Limits on short-range order in an alloy on the hyperkagome lattice

The infinite hyperkagome lattice has sites (1,−1,−1), (2,0,−1), (−1,1,−1), (1,0,0), (0,1,0), (−1,2,0), (−1,−1,1), (0,0,1), (2,2,1), (0,−1,2), (2,1,2), (1,2,2), repeated with periods (4,0,0), (0,4,0) and (0,0,4), with metric R² = x² + y² + z². A fraction θ of the sites hold solute atoms (n = 1), and the rest host atoms (n = 0). Each symmetry class of pairs has a mean P = ⟨nᵢnⱼ⟩ and a Warren–Cowley parameter α = (P − θ²)/(θ − θ²).

class | R² | example | pairs per site
1 | 2 | (1,0,0) to (0,1,0) | 2
2 | 6 | (2,0,−1) to (0,1,0) | 2
2″ | 6 | (0,1,0) to (2,2,1) | 1

Bound α₂″ from both sides, over all arrangements with (θ, α₁, α₂) = (1/6, 0.25, −0.1), (1/2, 0.2, −0.4), (1/3, −0.5, −0.1), (1/4, −0.3, 0.25) or (1/4, 0.8, 0.6).

An inequality that holds in every state of a small cluster can be averaged over all the cluster's symmetry images. That makes it a linear constraint on the moments (θ, P₁, P₂, P₂″) in any configuration, periodic or not. Below, a, b, c, … are the values on a cluster's sites, in order, and brackets give the classes of their pairs. Coexisting domains of periodic structures attain any weighted mean of their moments.

For (1/6, 0.25, −0.1), P = (1 + 5α)/36.
Trivially P₁ ≥ 0, so α₁ ≥ −1/5. Let I be the pure host, with moments (0, 0, 0, 0). Let II be solute atoms only at (1,3,−5), (1,0,−4), (2,2,−3), (−3,2,−2), (2,0,−1), (−1,1,−1), (−5,−2,0), (5,0,0), (−4,1,0), (1,4,0), (3,−1,1), (0,0,1), (−6,2,1), (6,2,1), (−1,3,1), (3,3,1), (−2,1,2), (2,1,2), (2,5,2), (5,3,3), (1,0,4), (4,1,4), (2,2,5), (1,3,7), (0,1,8), with periods (4,4,−4), (−4,4,4), (8,4,8) (96-site cell, space group C2), with moments (25/96, 0, 0, 5/48). The mixture (9/25) I + (16/25) II attains it.
On the pair a (1,0,0), b (0,1,0) [in class 1], L₁ = ⟨a(1−b)⟩ = θ − P₁ ≥ 0.
P₁ = θ − L₁ ≤ 1/6, so α₁ ≤ 1. Let III be the pure solute, with moments (1, 1, 1, 1). The mixture (5/6) I + (1/6) III attains it.

Now fix α₁ = 0.25, so that P₁ = 1/16.
Trivially P₂ ≥ 0, so α₂ ≥ −1/5. Let IV be solute atoms only at (1,0,0), (0,1,0), (0,0,1), (2,2,1), (2,1,2), (1,2,2), with periods (4,0,0), (0,4,0), (0,0,4) (12-site cell, space group R32), with moments (1/2, 1/4, 0, 1/4). The mixture (59/100) I + (4/25) II + (1/4) IV attains it.
On (2,0,−1), (0,1,0) [in class 2], L₂ = ⟨b(1−a)⟩ = θ − P₂ ≥ 0.
P₂ = θ − L₂ ≤ 1/6, so α₂ ≤ 1. Let V be solute atoms only where 2x + z ≡ 0, 3 mod 4 (12-site cell, space group P4₁2₁2), with moments (1/3, 0, 1/3, 0). The mixture (5/8) I + (5/16) V + (1/16) III attains it.

Now fix α₂ = −0.1, so that P₁ = 1/16 and P₂ = 1/72.
Trivially P₂″ ≥ 0, so α₂″ ≥ −1/5. Let VI be solute atoms only at (1,0,0), (2,0,3), (1,3,3), with periods (4,0,0), (0,4,0), (0,0,4) (12-site cell, space group R3), with moments (1/4, 1/8, 0, 0). Let VII be solute atoms only at (0,1,−4), (3,2,−4), (1,4,−4), (−1,3,−3), (0,−1,−2), (2,0,−1), (−1,1,−1), (1,3,−1), (0,5,0), (0,0,1), (1,−2,2), (2,1,2), (0,3,2), (−2,0,3), (1,0,4), (−2,2,5), (3,3,5), (0,4,5), (1,2,6), (1,−1,7), with periods (4,4,0), (4,−4,0), (0,0,12) (72-site cell, space group P4₃), with moments (5/18, 0, 1/36, 0). Let VIII be solute atoms only at (2,1,−2), (2,0,−1), (3,1,−1), (1,0,0), (0,1,0), (3,2,0), (0,0,1), (1,3,3), with periods (4,0,0), (0,4,4), (0,4,−4) (24-site cell, space group P4₁), with moments (1/3, 1/4, 1/6, 0). The mixture (49/132) I + (13/33) VI + (2/11) VII + (7/132) VIII attains it.
On (0,1,0), (2,2,1) [in class 2″], L₃ = ⟨b(1−a)⟩ = θ − P₂″ ≥ 0.
P₂″ = θ − L₃ ≤ 1/6, so α₂″ ≤ 1. Let IX be solute atoms only at (0,1,0), (2,2,1), (1,3,3), with periods (4,0,0), (0,4,0), (0,0,4) (12-site cell, space group R32), with moments (1/4, 0, 0, 1/4). Let X be solute atoms only at (0,1,0), (0,0,1), (2,2,1), (1,2,2), (−1,1,3), (1,3,3), with periods (0,0,4), (4,4,0), (4,−4,0) (24-site cell, space group P222₁), with moments (1/4, 1/12, 0, 1/4). Let XI be solute atoms only at (1,0,0), (0,1,0), (3,2,0), (3,−1,1), (0,0,1), (2,2,1), (0,−1,2), (2,1,2), (1,2,2), (1,−1,3), (2,0,3), (3,1,3), with periods (4,0,0), (0,4,4), (0,4,−4) (24-site cell, space group P222₁), with moments (1/2, 1/3, 1/6, 1/2). The mixture (5/12) I + (1/12) IX + (5/12) X + (1/12) XI attains it. These bounds on α₂″ span 100% of a lone pair's range, −1/5 to 1.

For (1/2, 0.2, −0.4), P = (1 + α)/4, so P₁ = 3/10 and P₂ = 3/20.
On the equilateral triangle a (1,0,0), b (3,−1,1), c (2,1,2) [all pairs in class 2″], the integer N = a+b+c has ⟨N⟩ = 3θ and ⟨N²⟩ = 3θ + 6P₂″, so (N−1)(N−2) ≥ 0 gives L₄ = 1 − 3θ + 3P₂″ ≥ 0.
P₂″ = (3θ + L₄ − 1)/3 ≥ 1/6, so α₂″ ≥ −1/3. Let XII be solute atoms only at (2,1,−14), (1,2,−14), (0,3,−14), (3,1,−13), (0,1,−12), (0,0,−11), (2,1,−10), (1,2,−10), (0,3,−10), (0,0,−7), (2,2,−7), (3,3,−7), (2,1,−6), (2,0,−5), (1,0,−4), (0,0,−3), (2,2,−3), (3,3,−3), (1,0,0), (0,1,0), (3,2,0), (0,0,1), (2,2,1), (3,3,1), (1,0,4), (0,1,4), (3,2,4), (2,2,5), (1,2,6), (1,3,7), (1,0,8), (0,1,8), (3,2,8), (2,0,11), (3,1,11), (1,3,11), (3,2,12), (3,3,13), (0,3,14), (2,0,15), (3,1,15), (1,3,15), with periods (4,0,0), (0,4,0), (0,0,32) (96-site cell, space group P2₁), with moments (7/16, 5/24, 1/48, 5/48). Let XIII be solute atoms only at (2,1,−2), (2,0,−1), (3,1,−1), (1,0,0), (0,1,0), (3,2,0), (0,0,1), (2,2,1), (3,3,1), (1,2,2), (0,3,2), (1,3,3), with periods (4,0,0), (0,4,0), (0,0,8) (24-site cell, space group P2₁), with moments (1/2, 5/12, 1/3, 1/6). Let XIV be host atoms only where z ≡ 0 mod 3 (36-site cell, space group P4₃2₁2), with moments (2/3, 4/9, 1/3, 1/3). The mixture (1/60) VIII + (26/45) XII + (31/180) XIII + (7/30) XIV attains it.
On a (2,2,1), b (0,1,0), c (2,0,−1), d (3,−2,0), e (4,0,1), f (3,1,3) [bc, de, fa in class 2; ab, cd, ef in 2″], one of a = b, b ≠ c, c = d, d ≠ e, e = f, f ≠ a must fail. Their failure rates obey 3(2θ − 2P₂″) + 3(1 − 2θ + 2P₂) ≥ 1, or L₅ = 1 + 3P₂ − 3P₂″ ≥ 0.
P₂″ = (1 + 3P₂ − L₅)/3 ≤ 29/60, so α₂″ ≤ 14/15. Let XV be solute atoms only where 2x + y ≡ 1, 2 mod 4 (12-site cell, space group C222₁), with moments (1/2, 1/6, 1/6, 1/2). Let XVI be solute atoms only at (1,0,−4), (3,2,−4), (2,2,−3), (3,3,−3), (2,1,−2), (2,0,−1), (1,0,0), (0,0,1), (3,3,1), (2,1,2), (0,3,2), (2,0,3), (3,1,3), (3,2,4), (3,3,5), (0,3,6), (2,0,7), (1,3,7), with periods (4,0,0), (0,4,0), (0,0,12) (36-site cell, space group C222₁), with moments (1/2, 5/18, 1/18, 7/18). The mixture (3/20) XV + (3/20) XVI + (7/10) XI attains it. These bounds on α₂″ span 63% of a lone pair's range, −1 to 1.

For (1/3, −0.5, −0.1), P = (1 + 2α)/9, so P₁ = 0 and P₂ = 4/45.
On a (2,1,−2), b (1,−1,−1), c (2,0,−1), d (3,1,−1), e (1,0,0), f (0,1,0), g (3,2,0), k (0,0,1), l (2,2,1), m (2,1,2), add these lines, whose means follow the arrows:
  −(a + b + c + d + g + l + m) − 2(e + f) → −11θ
  2(ce + ef + gl + lm) + ac + ad + bc + be + cd + dg + ek + fk → 16P₁
  2(cf + gm) + ag + bk → 6P₂
  em + fl → 2P₂″
  bf − cg → 0, in a further class 2′, with R² = 6
  el − km → 0, in a further class 2‴, with R² = 6
  fm − kl → 0, in a further class 3″, with R² = 8
Over 2¹⁰ states the least sum is −3, so L₆ = 3 − 11θ + 16P₁ + 6P₂ + 2P₂″ ≥ 0.
P₂″ = (11θ + L₆ − 3 − 16P₁ − 6P₂)/2 ≥ 1/15, so α₂″ ≥ −1/5. Let XVII be solute atoms only where 2x + 3y + z ≡ 0, 1, 6 mod 8 (24-site cell, space group P222₁), with moments (1/3, 0, 1/12, 1/12). Let XVIII be solute atoms only at (2,1,−2), (0,3,−2), (−1,−2,0), (0,5,0), (0,0,1), (2,2,1), (−1,3,1), (1,−2,2), (−2,0,3), (3,1,3), (1,3,3), (1,0,4), with periods (4,0,4), (0,4,4), (4,4,−4) (36-site cell, space group P3₂21), with moments (1/3, 0, 1/6, 0). The mixture (14/15) XVII + (1/15) XVIII only reaches −3/20.
On a (2,0,−1), b (3,1,−1), c (1,0,0), d (0,1,0), e (2,2,1), add:
  −(a + b + c) → −3θ
  ab + ac + cd → 3P₁
  ad + bc + be → 3P₂
  −de → −P₂″
Over 2⁵ states the least sum is −1, so L₇ = 1 − 3θ + 3P₁ + 3P₂ − P₂″ ≥ 0.
P₂″ = 1 − 3θ + 3P₁ + 3P₂ − L₇ ≤ 4/15, so α₂″ ≤ 7/10. Let XIX be solute atoms only at (0,3,−2), (2,0,−1), (3,2,0), (0,0,1), (−2,2,1), (0,4,1), (2,6,1), (1,2,2), (1,−1,3), (−2,0,3), (3,1,3), (0,1,4), with periods (4,0,4), (0,4,4), (4,4,−4) (36-site cell, space group P3₁21), with moments (1/3, 0, 1/12, 1/6). Let XX be solute atoms only at (0,1,−4), (2,2,−3), (0,3,−2), (2,0,−1), (3,2,0), (0,0,1), (1,2,2), (3,1,3), (1,0,4), (3,3,5), (2,1,6), (1,3,7), with periods (4,0,0), (0,4,0), (0,0,12) (36-site cell, space group P4₃2₁2), with moments (1/3, 0, 1/9, 1/3). The mixture (4/5) XIX + (1/5) XX only reaches 2/5. These bounds on α₂″ span 60% of a lone pair's range, −1/2 to 1.

For (1/4, −0.3, 0.25), P = (1 + 3α)/16, so P₁ = 1/160 and P₂ = 7/64.
Trivially P₂″ ≥ 0, so α₂″ ≥ −1/3. The mixture (229/1440) I + (131/240) VII + (389/1440) V + (1/40) VIII attains it.
On a (0,−1,−2), b (−2,0,−1), c (−1,−2,0), d (1,0,0), e (0,1,0), f (0,0,1), add:
  3(a + b + c) → 9θ
  3(de + df + ef) → 9P₁
  −3(ad + be + cf) → −9P₂
  −2(ab + ac + bc) → −6P₂″
Over 2⁶ states the least sum is 0, so L₈ = 3θ + 3P₁ − 3P₂ − 2P₂″ ≥ 0.
P₂″ = (3θ + 3P₁ − 3P₂ − L₈)/2 ≤ 141/640, so α₂″ ≤ 101/120. Let XXI be solute atoms only at (2,1,−2), (3,2,0), (2,−2,1), (0,0,1), (3,3,1), (0,−1,2), (1,2,2), (2,0,3), (3,1,3), (1,3,3), (1,0,4), (0,1,4), with periods (4,0,0), (0,4,4), (0,4,−4) (24-site cell, space group P4₁), with moments (1/2, 1/6, 1/3, 1/2). The mixture (43/160) I + (387/640) XX + (57/640) V + (3/80) XXI attains it. These bounds on α₂″ span 88% of a lone pair's range, −1/3 to 1.

For (1/4, 0.8, 0.6), P = (1 + 3α)/16, so P₁ = 17/80 and P₂ = 7/40.
On (1,−1,−1), (1,0,0), (0,1,0) [ab, bc in 1; ac in 2′], (a−b+c)(a−b+c−1) ≥ 0 gives θ − 2P₁ + P₂′ ≥ 0. On (−1,2,0), (0,0,1), (−2,1,2) [ab, ac in 2; bc in 2‴], (b+c−a)(b+c−a−1) ≥ 0 gives θ − 2P₂ + P₂‴ ≥ 0. On (2,0,−1), (0,1,0), (3,2,0) [ab in 2; ac in 2′; bc in a further class 4, with R² = 10], (b+c−a)(b+c−a−1) ≥ 0 gives θ − P₂ − P₂′ + P₄ ≥ 0. On a (1,0,0), b (0,1,0), c (3,−1,1), d (0,0,1), e (2,1,2), f (1,2,2) [ab, ad, bd, ef in 1; ac, ae, ce, df in 2″; bf, de in 2‴; af, be in 3″; cd in 4; bc, cf in a further class 5″, with R² = 14], N = a+b+c−2d+e−f has ⟨N⟩ = θ and ⟨N²⟩ = 9θ − 8P₁ + 10P₂″ − 6P₂‴ − 4P₄, so N(N−1) ≥ 0 gives 4θ − 4P₁ + 5P₂″ − 3P₂‴ − 2P₄ ≥ 0. Adding these four with weights 2, 3, 2 and 1 cancels P₂′, P₂‴ and P₄ and leaves L₉ = 11θ − 8P₁ − 8P₂ + 5P₂″ ≥ 0.
P₂″ = (8P₁ + 8P₂ + L₉ − 11θ)/5 ≥ 7/100, so α₂″ ≥ 1/25. Let XXII be solute atoms only at (2,1,−2), (2,5,−2), (1,6,−2), (2,0,−1), (3,1,−1), (1,7,−1), (−1,−2,0), (1,0,0), (0,1,0), (4,1,0), (−1,2,0), (3,2,0), (−2,−2,1), (2,−2,1), (−1,−1,1), (0,0,1), (2,2,1), (−1,3,1), (3,3,1), (0,4,1), (3,7,1), (2,−3,2), (1,−2,2), (0,−1,2), (2,1,2), (1,2,2), (0,3,2), (2,−4,3), (3,−3,3), (1,−1,3), (2,0,3), (3,1,3), (1,3,3), (1,0,4), (0,0,5), (0,−1,6), with periods (4,0,4), (4,8,−4), (−4,8,4) (96-site cell, space group P1), with moments (3/8, 29/96, 11/48, 1/16). Let XXIII be solute atoms only at (2,0,−1), (3,1,−1), (1,0,0), (0,1,0), (−1,2,0), (3,2,0), (1,4,0), (0,5,0), (0,0,1), (−2,2,1), (2,2,1), (−1,3,1), (0,4,1), (1,−2,2), (0,−1,2), (−2,1,2), (2,1,2), (1,2,2), (0,3,2), (1,−1,3), (2,0,3), (3,1,3), (1,3,3), with periods (4,0,4), (0,4,4), (4,4,−8) (48-site cell, space group C2), with moments (23/48, 5/12, 17/48, 3/16). The mixture (23/53) I + (54/265) XXII + (96/265) XXIII only reaches 77/795.
P₂″ = θ − L₃ ≤ 1/4, so α₂″ ≤ 1. The mixture (51/80) I + (9/40) XI + (11/80) III attains it. These bounds on α₂″ span 72% of a lone pair's range, −1/3 to 1. They rule out α₂″ = 0.

The searches whose results were kept took 2 s.